Diffusion coefficient of a generalized exclusion process with up to 3 particles a site

Each site of an infinite chain holds 0 to 3 particles. Strings of adjacent sites change at these rates:
10 ⇌ 01: 3 both ways
11 ⇌ 02: 1 both ways
12 ⇌ 03: 3 both ways
20 ⇌ 11: 1 both ways
21 ⇌ 12: 2 both ways
22 ⇌ 13: 4 both ways
30 ⇌ 21: 3 both ways
31 ⇌ 22: 4 both ways
32 ⇌ 23: 1 both ways
In equilibrium the sites are independent, and 0, 1, 2, 3 have probabilities 8/15, 4/15, 2/15, 1/15. Particles are conserved, so there is no gap: if nothing else is conserved, hydrodynamics predicts that a wave of small wave number k relaxes at the rate Dk². Bound the Green–Kubo coefficient D.

Bounds are rounded outwards (lower ones down, upper ones up). Percentages come from the printed bounds, and the one after “at least” is rounded down.

The density is 11/15, and the particle number's variance per site is χ = 194/225. By the Varadhan–Spohn formula, Dχ is the infimum of ΣPc(d + δG)². The sum is over the forward moves, of probability P, rate c and particle displacement d, and δG is the change in any weighted count G of local patterns. G = 0 gives Dχ ≤ (32/225)(3) + (16/225) + (8/225)(3) + (16/225) + (8/225)(2) + (4/225)(4) + (8/225)(3) + (4/225)(4) + (2/225) = 226/225, so D ≤ 113/97.

Upper bounds. Let N count a pattern, with * for any site. Scaling one count optimally removes b²/A, where b = ΣPc·d·δG and A = ΣPc·δG². For G = N(13) − N(31), the flux Pc, in units of 1/16875, splits by (d, δG) as (1, −2): 16, (1, −1): 1296, (1, 0): 12742, (1, 1): 2864, (1, 2): 32. The distinct gains from a pattern of up to 2 sites that contains no 0, alone or less its mirror image:
G | b | A | D ≤
N(12) | 32/3375 | 0.3391 | 1.165
N(13) | 32/675 | 0.1741 | 1.150
N(23) | −16/1125 | 0.05578 | 1.161
N(12) − N(21) | 64/3375 | 0.5398 | 1.165
N(13) − N(31) | 64/675 | 0.2579 | 1.125
N(23) − N(32) | −32/1125 | 0.1220 | 1.158
Together, N(13) − N(31), N(12) − N(21) and N(23) − N(32) have A = [[13056,−4096,−3008], [−4096,27328,3840], [−3008,3840,6176]]/50625 and b = (64/675, 64/3375, −32/1125). The weights −A⁻¹b = (−0.374, −0.108, 0.118) remove b·A⁻¹b, and give D ≤ 1.118.

Lower bounds. Take other reversible rates a, of either sign, on the same moves, such that forward minus backward rates in a window equal h(window less its last site) − h(window less its first). Then ΣPa·δG = 0 for every G, and Cauchy–Schwarz gives Dχ ≥ (ΣPad)²/Σ(Pa²/c).
With each rule padded to 2 sites, take a = 7 for 10→01, 3 for 11→02, 10 for 12→03, 3 for 20→11, 6 for 21→12, 3 for 22→13, 10 for 30→21, 3 for 31→22, 7 for 32→23. Then h = 7[1] + 3[2] + 10[3], where brackets test a pattern. So Dχ ≥ (566/225)²/(1604/225), and D ≥ 1.029.

Optimizing over all patterns, or all such rates, within a window:
sites | independent choices of a | D ≥ | D ≤ | seconds
2 | 3 | 1.029 | 1.118 | 0.01
3 | 3 | 1.029 | 1.1126 | 0.07
4 | 24 | 1.1041 | 1.1119 | 1
5 | 78 | 1.1058 | – | 1

So 1.1058 ≤ D ≤ 1.1119, a width of 0.55% of the upper bound. The uncorrelated estimate G = 0 is too high by at least 4.7%. With the same rates at other densities (a on 4 sites, G on 3):
density | bound from G = 0 | D ≥ | D ≤
363/6175 | 2.503 | 2.501 | 2.502
51/259 | 1.830 | 1.819 | 1.821
129/65 | 1.167 | 1.063 | 1.082
2547/935 | 1.319 | 1.271 | 1.274